Moment hierarchy for a compass–Γ-type model on the hexagonal close-packed lattice, K = (1, 1), Γ = 1

Spins 1/2 with Pauli matrices σ = (X, Y, Z) sit on the infinite hexagonal close-packed lattice. Its 3D cell has two sites (A1, A2), and A1(1,0,0) is A1 shifted by (1,0,0) cells. Each cell's twelve bonds form two symmetry classes:
class 1, K₁ = 1: x-bonds A1–A1(1,0,0), A1–A1(0,1,0), A1–A1(1,1,0), A2–A2(1,0,0), A2–A2(0,1,0), A2–A2(1,1,0) (in a layer, making sheets)
class 2, K₂ = 1: y-bonds A1–A2(0,0,1), A1–A2(−1,0,1), A1–A2(0,1,1); z-bonds A1–A2, A1–A2(−1,0,0), A1–A2(0,1,0) (between layers, making a connected net)
H = Σ K σᵞᵢσᵞⱼ + Γ Σ (σᵅᵢσᵝⱼ + σᵝᵢσᵅⱼ) counts each bond once, with Γ = 1. Here γ is the bond's own axis, and α and β are the other two. Bound the ground-state energy per site, e.

Bounds and proved ranges are rounded outwards (lower ends down, upper ends up). Gaps and percentages come from the printed numbers.

Let k₁, k₂ be the means of ⟨σᵞσᵞ⟩ over each class and g₁, g₂ those of ⟨σᵅσᵝ + σᵝσᵅ⟩ over each class. Then e = 3k₁ + 3k₂ + 3g₁ + 3g₂. A symmetry that permutes the bonds' axes permutes X, Y and Z with them, by a rotation that includes time reversal if the permutation is odd. One bond is diagonal in Bell states, with levels −1, −1, −1, 3. Term by term, e ≥ −6 × 1 = −6.0000.

Any state bounds e from above. These repeat a unit along the given cell vectors, perhaps with commuting or disjoint gates on top, so that interval arithmetic can evaluate them on the infinite lattice.
optimized unit | repeated by | e ≤
two unentangled spins | (1,0,0) (0,1,0) (0,0,1) | −4.5 + 10⁻⁶
two spins with 12 commuting gates exp(−iθSᶻSᶻ), one a bond, in local axes | (1,0,0) (0,1,0) (0,0,1) | −4.5182
one 16-site cluster | (2,0,0) (1,2,−1) (0,2,1) | −4.5110
one 16-site cluster joined by four 4-site gates | (2,0,0) (1,2,−1) (0,2,1) | −4.5143

The matrix ⟨P†Q⟩ over any list of operators is positive semidefinite in every state. A ground state averaged over symmetries keeps its energy, so entries can be equated under translations and 24 point operations, and many vanish or coincide by spin symmetries and time reversal. Optimizing over the remaining entries, or moments, is a semidefinite program, whose dual certificate is verified in interval arithmetic. The list is centred on A1, with 1 included, and reach is the sum of an operator's sites' distances from the centre, in bonds. For example, with A1, A1(1,0,0), A2(0,0,1), A2 as sites 0 to 3, the matrix's real part includes
P \ Q | X₀ | X₁ | Y₃ | iZ₀Y₂ | iZ₀Z₁
X₀ | 1 | k₁ | (1/2)g₂ | k₂ | (1/2)g₁
X₁ | k₁ | 1 | (1/2)g₂ | 0 | (1/2)g₁
Y₃ | (1/2)g₂ | (1/2)g₂ | 1 | 0 | 0
iZ₀Y₂ | k₂ | 0 | 0 | 1 | ⟨Z₁Y₂⟩
iZ₀Z₁ | (1/2)g₁ | (1/2)g₁ | 0 | ⟨Z₁Y₂⟩ | 1

rung | operators added (how many) | moments | e ≥ | relative gap to −4.5182 | uncertified k₁, k₂, g₁, g₂ | seconds
1 | X, Y, Z to reach 1 (39); H's own bond strings to reach 1 (36) | 43 | −4.9632 | 9.8% | 0.04, −0.44, −0.88, −0.37 | <0.1
2 | H's own bond strings to reach 2 (108) | 321 | −4.9100 | 8.7% | 0.06, −0.45, −0.90, −0.35 | 0.2
3 | other Pauli strings on bonds to reach 1 (72) | 633 | −4.6026 | 1.9% | 0.05, −0.46, −0.93, −0.20 | 0.7
4 | X, Y, Z to reach 2 (171); other Pauli strings on bonds to reach 2 (216) | 2336 | −4.5613 | 0.95% | 0.02, −0.47, −0.93, −0.14 | 11

Starting from rung 3's −4.6026, each group of operators is either dropped or extended by one shell, and the extensions' gains were used to choose rung 4:
operators | e ≥ if dropped | next reach (how many) | moments | e ≥ if extended
X, Y, Z | −4.6411 | 2 (171) | 791 | −4.5951
H's own bond strings | −4.6808 | not run | – | –
other Pauli strings on bonds | −4.9100 | 2 (216) | 2178 | −4.5724
Dropping other Pauli strings on bonds costs most, 0.3074 or 364% of that rung's gap. Of the extensions that were run, that of other Pauli strings on bonds gains most, 0.0302 or 36% of that rung's gap.

Rung 4 raises the −6.0000 found by hand to −4.5613, with a separate certificate that isn't printed. So −4.5613 ≤ e ≤ −4.5182, which is 0.0182 to 0.0613 below the unentangled state's −4.5. Minimizing and maximizing a mean under rung 3 and e ≤ −4.5182 bounds it too.
symmetry-averaged mean | rung 4, uncertified | best trial state | proved range
k₁ | 0.023 | −0.001 | −0.097 to 0.179
k₂ | −0.467 | −0.511 | −0.534 to −0.317
g₁ | −0.933 | −0.995 | not run
g₂ | −0.144 | −0.0002 | −0.428 to 0.004

At other values of Γ, rung 3 and a state with commuting gates, its repeating unit and angles chosen afresh for each row, give these bounds, beside the rung's uncertified means:
Γ | e ≥ | e ≤ | relative gap | k₁ | k₂ | g₁ | g₂
0.25 | −2.5548 | −2.3727 | 7.7% | −0.20 | −0.48 | −0.64 | −0.03
0.5 | −3.1462 | −3.0579 | 2.9% | −0.10 | −0.51 | −0.82 | −0.06
0.75 | −3.8404 | −3.7786 | 1.6% | −0.05 | −0.51 | −0.88 | −0.09
1.25 | −5.5238 | −5.2690 | 4.8% | 0.14 | −0.36 | −0.94 | −0.36
1.5 | −6.5286 | −6.0271 | 8.3% | 0.18 | −0.29 | −0.93 | −0.44
2 | −8.6532 | −8.0052 | 8.1% | 0.21 | −0.20 | −0.91 | −0.53